From DQ towards DQG, one inequality at a time: H₃GeAlH₂ with Al–H1 at 3.2 Å, (4e, 5o)

The model geometry is Cs, with these bond lengths in Å: Al–Ge 2.48; Al–H1 1.59; Al–H2 1.59; Ge–H3, Ge–H4 1.54; Ge–H5 1.54. Angles: H5–Ge–Al 114°, H3–Ge–Al 111°, H1–Al–Ge 120°, H2–Al–Ge 121°. Dihedrals: H3–Ge–Al–H1 59°, H5–Ge–Al–H1 180°, H2–Al–Ge–H5 0°. From there Al–H1 is set to 3.2 Å, the pieces moving rigidly. H is the Coulomb Hamiltonian of 4 electrons in the 5 natural orbitals of a ¹A′ CASSCF/cc-pVDZ solution, with 23 inner orbitals (17 a′, 6 a″) kept full. This finite model is defined by its integrals in double precision, and its lower bounds say nothing about the continuum.

Orbitals (Cs labels; main atomic weights; outer means beyond the valence shells):
1 (a′): σ(Al–Ge); Ge 4p 40%, Al 3s 24%, Al 3p 21%
2 (a′): σ(Al–H1); H1 1s 55%, Al 3p 31%
3 (a′): σ*(Al–H1); H1 1s 45%, Al 3p 33%
4 (a″): partly outer
5 (a′): σ*(Al–Ge); Al 3p 32%, Ge 4p 21%, Ge 4s 16%, non-valence 18%

The determinant Φ with occupations |22000⟩ lies at −2319.9806 hartree. E is H's lowest singlet eigenvalue, in millihartree (mEh) from there, and −E will be called the correlation energy. Starting from the DQ lower bound, how much does each short violated inequality of type G buy?

Energy bounds are rounded outwards (lower ones down, upper ones up). The gaps and percentages that follow come from the printed numbers.

⟨H⟩ is linear in the one- and two-electron density matrices (the moments), so its minimum under conditions that every state obeys is a lower bound, here certified in interval arithmetic. The minimizing moments are called the optimum. With annihilators a, occupations n = a†a and their total N, ⟨B†B⟩ ≥ 0 for any linear combination B of monomials aa (D), a†a† (Q) or a†a (G). The moments are spin-invariant, and obey the sum rules ⟨X(N − 4)⟩ = ⟨XS_z⟩ = 0 for X = 1 or a†a.

Full CI (30 ¹A′ functions) gives a state Ψ with the leading weights |22000⟩ 0.800, |20200⟩ 0.184, |02020⟩ 0.0067, |02002⟩ 0.0041, |00220⟩ 0.0016, |02101⟩ 0.0013 and occupations 1.969, 1.625, 0.377, 0.017, 0.013. Ψ proves E ≤ −83.786 and is numerically exact, so a lower bound's gap to that is its own slack. DQ gives E ≥ −98.70, a gap of 18% of the correlation energy, and DQG gives E ≥ −84.783 (1.2%, in 0.03 s). Each step below finds a few monomials that expose a violation in the last optimum, imposes the condition on all their combinations (a small block of its matrix), and minimizes again. Progress is given as a share of the way from DQ to DQG. Moments are uncertified, and those of the DQ optimum include the occupations 1.945, 1.628, 0.369, 0.021, 0.038.

Step 1. The optimum violates G on orbitals 1 [σ(Al–Ge)], 2 [σ(Al–H1)], 3 [σ*(Al–H1)] and 5 [σ*(Al–Ge)]. Take B₁ = a†₃↑a₂↑, B₂ = a†₂↓a₃↓ and B₃ = a†₁↑a₅↑.
rounded mean of | Ψ | DQ
B₁†B₁ = n₂↑(1−n₃↑) = n₂↑ − n₂↑n₃↑ | 0.811 | 0.814
B₂†B₂ = (1−n₂↓)n₃↓ = n₃↓ − n₂↓n₃↓ | 0.187 | 0.184
B₃†B₃ = (1−n₁↑)n₅↑ = n₅↑ − n₁↑n₅↑ | 0.006 | 0.019
B₁†B₂ = a†₂↑a₃↑a†₂↓a₃↓ = a†₂↑a†₂↓a₃↓a₃↑ | −0.389 | −0.392
B₁†B₃ = a†₂↑a₃↑a†₁↑a₅↑ = −a†₁↑a†₂↑a₅↑a₃↑ | 0.013 | 0.113
B₂†B₃ = a†₃↓a₂↓a†₁↑a₅↑ = −a†₁↑a†₃↓a₅↑a₂↓ | −0.007 | 0.021
For B = B₁ + 2B₂ − 2B₃, the last column gives ⟨B†B⟩ = 0.814 + 4×0.184 + 4×0.019 − 4×0.392 − 4×0.113 − 8×0.021 = −0.562, against 0.031 in Ψ. Then E ≥ −91.54, up by 7.16, and 51% of the way.

Step 2. The optimum violates G on orbitals 1 [σ(Al–Ge)], 2 [σ(Al–H1)], 3 [σ*(Al–H1)] and 5 [σ*(Al–Ge)]. Take B₁ = a†₃↓a₂↓, B₂ = a†₂↑a₃↑ and B₃ = a†₁↑a₅↑.
rounded mean of | Ψ | after step 1
B₁†B₁ = n₂↓(1−n₃↓) = n₂↓ − n₂↓n₃↓ | 0.811 | 0.800
B₂†B₂ = (1−n₂↑)n₃↑ = n₃↑ − n₂↑n₃↑ | 0.187 | 0.192
B₃†B₃ = (1−n₁↑)n₅↑ = n₅↑ − n₁↑n₅↑ | 0.006 | 0.013
B₁†B₂ = a†₂↓a₃↓a†₂↑a₃↑ = a†₂↑a†₂↓a₃↓a₃↑ | −0.389 | −0.378
B₁†B₃ = a†₂↓a₃↓a†₁↑a₅↑ = −a†₁↑a†₂↓a₅↑a₃↓ | −0.001 | 0.047
B₂†B₃ = a†₃↑a₂↑a†₁↑a₅↑ = −a†₁↑a†₃↑a₅↑a₂↑ | 0.000 | 0.018
For B = B₁ + 2B₂ − 2B₃, the last column gives ⟨B†B⟩ = 0.800 + 4×0.192 + 4×0.013 − 4×0.378 − 4×0.047 − 8×0.018 = −0.224, against 0.031 in Ψ. Then E ≥ −90.96, up by 0.58, and 56% of the way.

Step 3. The optimum violates G on orbital 1 [σ(Al–Ge)]. For B = a†₁↑a₁↓, B†B = (1−n₁↑)n₁↓ = n₁↓ − n₁↑n₁↓ has the mean 0.001 in Ψ, but −0.003 in that optimum. Then E ≥ −90.89, up by 0.07, and 56% of the way.

Step 4. The optimum violates G on orbitals 1 [σ(Al–Ge)], 2 [σ(Al–H1)] and 5 [σ*(Al–Ge)]. Take B₁ = a†₂↑a₅↓ and B₂ = a†₁↑a₁↓.
rounded mean of | Ψ | after step 3
B₁†B₁ = (1−n₂↑)n₅↓ = n₅↓ − n₂↑n₅↓ | 0.0012 | 0.0064
B₂†B₂ = (1−n₁↑)n₁↓ = n₁↓ − n₁↑n₁↓ | 0.0006 | 0.0000
B₁†B₂ = a†₅↓a₂↑a†₁↑a₁↓ = a†₁↑a†₅↓a₂↑a₁↓ | 0.0000 | 0.0068
In the last column B₂ has a mean square of about zero, which by Cauchy–Schwarz leaves no room for such a cross term. For B = B₁ − B₂, ⟨B†B⟩ = 0.0064 + 0.0000 − 2×0.0068 = −0.0072, against 0.0018 in Ψ. Then E ≥ −90.64, up by 0.25, and 58% of the way.

Step 5. The optimum violates G on orbitals 1 [σ(Al–Ge)] and 3 [σ*(Al–H1)]. Take B₁ = a†₃↑a₃↓ and B₂ = a†₁↑a₁↓.
rounded mean of | Ψ | after step 4
B₁†B₁ = (1−n₃↑)n₃↓ = n₃↓ − n₃↑n₃↓ | 0.0011 | 0.0095
B₂†B₂ = (1−n₁↑)n₁↓ = n₁↓ − n₁↑n₁↓ | 0.0006 | 0.0012
B₁†B₂ = a†₃↓a₃↑a†₁↑a₁↓ = a†₁↑a†₃↓a₃↑a₁↓ | −0.0005 | −0.0081
In the last column the cross term's size exceeds the Cauchy–Schwarz limit √(0.0095×0.0012) = 0.0034. For B = B₁ + B₂, ⟨B†B⟩ = 0.0095 + 0.0012 − 2×0.0081 = −0.0055, against 0.0007 in Ψ. Then E ≥ −90.61, up by 0.03, and 58% of the way.

Step 6. The optimum violates G on orbitals 1 [σ(Al–Ge)], 3 [σ*(Al–H1)] and 5 [σ*(Al–Ge)]. Take B₁ = a†₃↑a₅↓ and B₂ = a†₁↑a₁↓.
rounded mean of | Ψ | after step 5
B₁†B₁ = (1−n₃↑)n₅↓ = n₅↓ − n₃↑n₅↓ | 0.0045 | 0.0046
B₂†B₂ = (1−n₁↑)n₁↓ = n₁↓ − n₁↑n₁↓ | 0.0006 | 0.0016
B₁†B₂ = a†₅↓a₃↑a†₁↑a₁↓ = a†₁↑a†₅↓a₃↑a₁↓ | 0.0002 | −0.0056
In the last column the cross term's size exceeds the Cauchy–Schwarz limit √(0.0046×0.0016) = 0.0027. For B = B₁ + B₂, ⟨B†B⟩ = 0.0046 + 0.0016 − 2×0.0056 = −0.0050, against 0.0055 in Ψ. Then E ≥ −90.51, up by 0.10, and 59% of the way.

Step 7. The optimum violates G on orbitals 1 [σ(Al–Ge)], 2 [σ(Al–H1)], 3 [σ*(Al–H1)] and 5 [σ*(Al–Ge)]. Take B₁ = a†₅↓a₁↓, B₂ = a†₃↑a₂↑ and B₃ = a†₁↑a₅↑.
rounded mean of | Ψ | after step 6
B₁†B₁ = n₁↓(1−n₅↓) = n₁↓ − n₁↓n₅↓ | 0.9841 | 0.9719
B₂†B₂ = n₂↑(1−n₃↑) = n₂↑ − n₂↑n₃↑ | 0.8113 | 0.8091
B₃†B₃ = (1−n₁↑)n₅↑ = n₅↑ − n₁↑n₅↑ | 0.0061 | 0.0130
B₁†B₂ = a†₁↓a₅↓a†₃↑a₂↑ = −a†₁↓a†₃↑a₅↓a₂↑ | −0.0069 | −0.0254
B₁†B₃ = a†₁↓a₅↓a†₁↑a₅↑ = a†₁↑a†₁↓a₅↓a₅↑ | −0.0705 | −0.1001
B₂†B₃ = a†₂↑a₃↑a†₁↑a₅↑ = −a†₁↑a†₂↑a₅↑a₃↑ | 0.0130 | 0.0765
For B = B₁ − B₂ + 8B₃, the last column gives ⟨B†B⟩ = 0.9719 + 0.8091 + 64×0.0130 + 2×0.0254 − 16×0.1001 − 16×0.0765 = −0.1618, against 0.8636 in Ψ. Then E ≥ −90.17, up by 0.34, and 61% of the way.

Step 8. The optimum violates G on orbitals 1 [σ(Al–Ge)], 3 [σ*(Al–H1)] and 5 [σ*(Al–Ge)]. Take B₁ = a†₁↑a₅↓ and B₂ = a†₃↑a₃↓.
rounded mean of | Ψ | after step 7
B₁†B₁ = (1−n₁↑)n₅↓ = n₅↓ − n₁↑n₅↓ | 0.0061 | 0.0141
B₂†B₂ = (1−n₃↑)n₃↓ = n₃↓ − n₃↑n₃↓ | 0.0011 | 0.0047
B₁†B₂ = a†₅↓a₁↑a†₃↑a₃↓ = −a†₃↑a†₅↓a₃↓a₁↑ | 0.0000 | −0.0103
In the last column the cross term's size exceeds the Cauchy–Schwarz limit √(0.0141×0.0047) = 0.0081. For B = B₁ + 2B₂, ⟨B†B⟩ = 0.0141 + 4×0.0047 − 4×0.0103 = −0.0083, against 0.0105 in Ψ. Then E ≥ −90.17, with no visible gain.

Step 9. The optimum violates G on orbitals 1 [σ(Al–Ge)], 2 [σ(Al–H1)] and 4 [partly outer]. Take B₁ = a†₄↓a₁↓, B₂ = a†₁↑a₄↑ and B₃ = a†₂↑a₄↑.
rounded mean of | Ψ | after step 8
B₁†B₁ = n₁↓(1−n₄↓) = n₁↓ − n₁↓n₄↓ | 0.9844 | 0.9681
B₂†B₂ = (1−n₁↑)n₄↑ = n₄↑ − n₁↑n₄↑ | 0.0083 | 0.0129
B₃†B₃ = (1−n₂↑)n₄↑ = n₄↑ − n₂↑n₄↑ | 0.0016 | 0.0091
B₁†B₂ = a†₁↓a₄↓a†₁↑a₄↑ = a†₁↑a†₁↓a₄↓a₄↑ | −0.0900 | −0.1114
B₁†B₃ = a†₁↓a₄↓a†₂↑a₄↑ = −a†₁↓a†₂↑a₄↓a₄↑ | 0.0058 | −0.0019
B₂†B₃ = −n₄↑a†₂↑a₁↑ | −0.0005 | −0.0061
For B = B₁ + 7B₂ + 4B₃, the last column gives ⟨B†B⟩ = 0.9681 + 49×0.0129 + 16×0.0091 − 14×0.1114 − 8×0.0019 − 56×0.0061 = −0.1706, against 0.1751 in Ψ. Then E ≥ −90.11, up by 0.06, and 62% of the way.

Step 10. The optimum violates G on orbitals 1 [σ(Al–Ge)], 2 [σ(Al–H1)] and 5 [σ*(Al–Ge)]. Take B₁ = a†₅↑a₁↓, B₂ = a†₁↑a₅↓ and B₃ = a†₁↑a₂↓.
rounded mean of | Ψ | after step 9
B₁†B₁ = n₁↓(1−n₅↑) = n₁↓ − n₁↓n₅↑ | 0.9841 | 0.9713
B₂†B₂ = (1−n₁↑)n₅↓ = n₅↓ − n₁↑n₅↓ | 0.0061 | 0.0135
B₃†B₃ = (1−n₁↑)n₂↓ = n₂↓ − n₁↑n₂↓ | 0.0125 | 0.0053
B₁†B₂ = a†₁↓a₅↑a†₁↑a₅↓ = −a†₁↑a†₁↓a₅↓a₅↑ | 0.0705 | 0.0893
B₁†B₃ = a†₁↓a₅↑a†₁↑a₂↓ = a†₁↑a†₁↓a₅↑a₂↓ | 0.0036 | −0.0009
B₂†B₃ = (1 − n₁↑)a†₅↓a₂↓ | 0.0003 | 0.0087
For B = B₁ − 7B₂ + 7B₃, the last column gives ⟨B†B⟩ = 0.9713 + 49×0.0135 + 49×0.0053 − 14×0.0893 − 14×0.0009 − 98×0.0087 = −0.2229, against 0.9295 in Ψ. Then E ≥ −90.05, up by 0.06, and 62% of the way.

Some later steps, taken in the same way:
step | type | the block's lowest eigenvalue | E ≥ | of the way | gap over −E
15 | G | −0.0011 | −89.74 | 64% | 7.1%
19 | G | −0.00011 | −89.73 | 64% | 7.1%

At step 10, withdrawing the block of step 1, 2, 3, 4, 5, 6, 7, 8, 9 or 10 would cost 2.57, 1.26, under 0.01, 0.03, 0.02, 0.16, 0.33, under 0.01, 0.10 or 0.06 mEh. After step 19 the search finds nothing more to add. After step 19, the whole matrix still has an eigenvalue of −0.045 in G.